Stretching zero-point energy of 1,1,1-trifluoroethane

Consider the 7 bonds of 1,1,1-trifluoroethane (SMILES CC(F)(F)F), leaving out all other motion: 1, 2 and 3 are C–F (1.346 Å, a = 2.1 Å⁻¹); 4 is C–C (1.505 Å, a = 1.8 Å⁻¹); 5, 6 and 7 are C–H (1.098 Å, a = 1.91 Å⁻¹). With Δrᵢ a bond's extension and aᵢ its Morse parameter, let xᵢ = aᵢΔrᵢ ∈ ℝ, pᵢ = −i∂/∂xᵢ and yᵢ = 1 − exp(−xᵢ). Wilson's kinetic matrix and B3LYP/def2-SVP force constants, rounded and without couplings under 0.4%, give symmetric matrices g and f. In cm⁻¹, H = p·gp + y·fy, with

p·gp = 10.1(p₁² + p₂² + p₃²) + 9.1p₄² + 66.1(p₅² + p₆² + p₇²) − 3.7(p₁p₂ + p₁p₃ + p₂p₃) − 3.9(p₁p₄ + p₂p₄ + p₃p₄) − 3.2(p₄p₅ + p₄p₆ + p₄p₇) − 3.4(p₅p₆ + p₅p₇ + p₆p₇),
y·fy = 35500(y₁² + y₂² + y₃²) + 37700y₄² + 37500(y₅² + y₆² + y₇²) + 9700(y₁y₂ + y₁y₃ + y₂y₃) + 5200(y₁y₄ + y₂y₄ + y₃y₄).

Bound its lowest eigenvalue E. All claims are about this model, not about experiment.

Bounds, including any figure marked "at least", are rounded outwards (lower ones down, upper ones up); within lower bounds, ε and d·η/2 are rounded up, and the bonds' energies down. The percentages below come from the printed numbers.

Uncoupled, each bond would be a Morse oscillator with energy √(gᵢᵢfᵢᵢ) − gᵢᵢ/4, in all 3·596.265 + 583.447 + 3·1557.880 = 7045.882. Since |2gᵢⱼpᵢpⱼ| ≤ ε(gᵢᵢpᵢ² + gⱼⱼpⱼ²) for ε = |gᵢⱼ|/√(gᵢᵢgⱼⱼ), and likewise for f, paying for the cross terms leaves the shares (0.428, 0.428, 0.428, 0.19, 0.882, 0.882, 0.882) of the gᵢᵢ and (0.654, 0.654, 0.654, 0.784, 1, 1, 1) of the fᵢᵢ. So E ≥ 3·315.71 + 225.62 + 3·1464.02 = 5564.81, and with one quantum in bond 4 the next level is at least 6013.48.

Completing a square with any vector field F(x) gives p·gp ≥ div F − F·g⁻¹F. Take F = N(y − η) for a matrix N with diagonal d, so that div F = Σdᵢ(1 − yᵢ), and put η = f⁻¹d/2. What remains is a quadratic form, and

E ≥ tr N − d·η/2 whenever f − Nᵀg⁻¹N ⪰ 0.

For N = diag(441.4, 441.4, 441.4, 316.4, 1485.2, 1485.2, 1485.2) that matrix has the pivots 12000, 11500, 10800, 19200, 3310, 2490, 13.5, and E ≥ 6096.2 − 47.74. The choice N = √(gf) makes the matrix vanish. Its trace is half the sum of the harmonic frequencies 872.9, 1210.4, 1210.4, 1274.5, 3070.2, 3189.0, 3189.0, which before their rounding is at least 7008.27. It has d = (574.90, 574.90, 574.90, 561.97, 1573.87, 1573.87, 1573.87) and η = (0.00600, 0.00600, 0.00600, 0.00621, 0.0210, 0.0210, 0.0210), whose unrounded values give d·η/2 ≤ 56.47.

From above, take the product of exp(−bᵢ(1 − mᵢ)xᵢ + bᵢyᵢ), with b = (59.29, 59.29, 59.29, 64.37, 23.82, 23.82, 23.82) and means ⟨y⟩ = m = (0.00625, 0.00625, 0.00625, 0.00647, 0.021, 0.021, 0.021). Its energy is 3495.77 (kinetic) + 3495.33 (variances) + 57.12 (m·fm). Ritz's method multiplies it by polynomials in y. Each distance below is to the best opposite bound, 6951.80 or 6952.16, relative to the anharmonic correction 56.47.

method | bound | distance | time
N diagonal | ≥ 6048.46 | 1600% | 30 ms
N on bonds that meet (31 entries) | ≥ 6950.6 | 2.8% | 50 ms
N full (49 entries) | ≥ 6951.80 | 0.64% | 20 ms
degree 0 (1 function) | ≤ 7048.3 | 171% | 40 ms
degree 2 (36 functions) | ≤ 6961.7 | 18% | 50 ms
degree 4 (330 functions) | ≤ 6953.3 | 2.7% | 70 ms
degree 6 (1716 functions) | ≤ 6952.28 | 0.85% | 100 ms
degree 8 (6435 functions) | ≤ 6952.16 | 0.64% | 400 ms

Temple's inequality cannot start, since 6013.48 is 939 below the trial energy. So 6951.80 ≤ E ≤ 6952.16 for 1,1,1-trifluoroethane, and the uncoupled value is too high by at least 93.

Forcing some entries of N to zero, and maximizing its trace again, shows what the 5 kinds of pair with the largest |NᵢⱼNⱼᵢ| are worth; the loss is the fall in the lower bound. Couplings are relative to the geometric mean of the diagonal, and the correlation of the y's is the Ritz state's.

pairs | bonds | in g | in f | correlation | loss
(1,4) (2,4) (3,4) | C–F, C–C | −0.203 | 0.071 | −0.136 | 190
(1,2) (1,3) (2,3) | C–F, C–F | −0.183 | 0.137 | −0.155 | 160
(4,5) (4,6) (4,7) | C–C, C–H | −0.065 | 0 | −0.030 | 85
(5,6) (5,7) (6,7) | C–H, C–H | −0.026 | 0 | −0.013 | 120
(1,5) (1,6) (2,6) (2,7) (3,5) (3,7) | C–F, C–H | 0 | 0 | −0.001 | 0.57

For other masses, recalculate the full N, and the Ritz value at degree 8 with b and m adapted to the new g. A deuteron on bond 5 makes g₅₅ = 35.61 and 6539.52 ≤ E ≤ 6539.87.

Gaps and ratios use the printed bounds unless stated. Intermediate decimals and uncertified values are each rounded from full precision. The final lower bound is that of the full N, kept to eight decimals.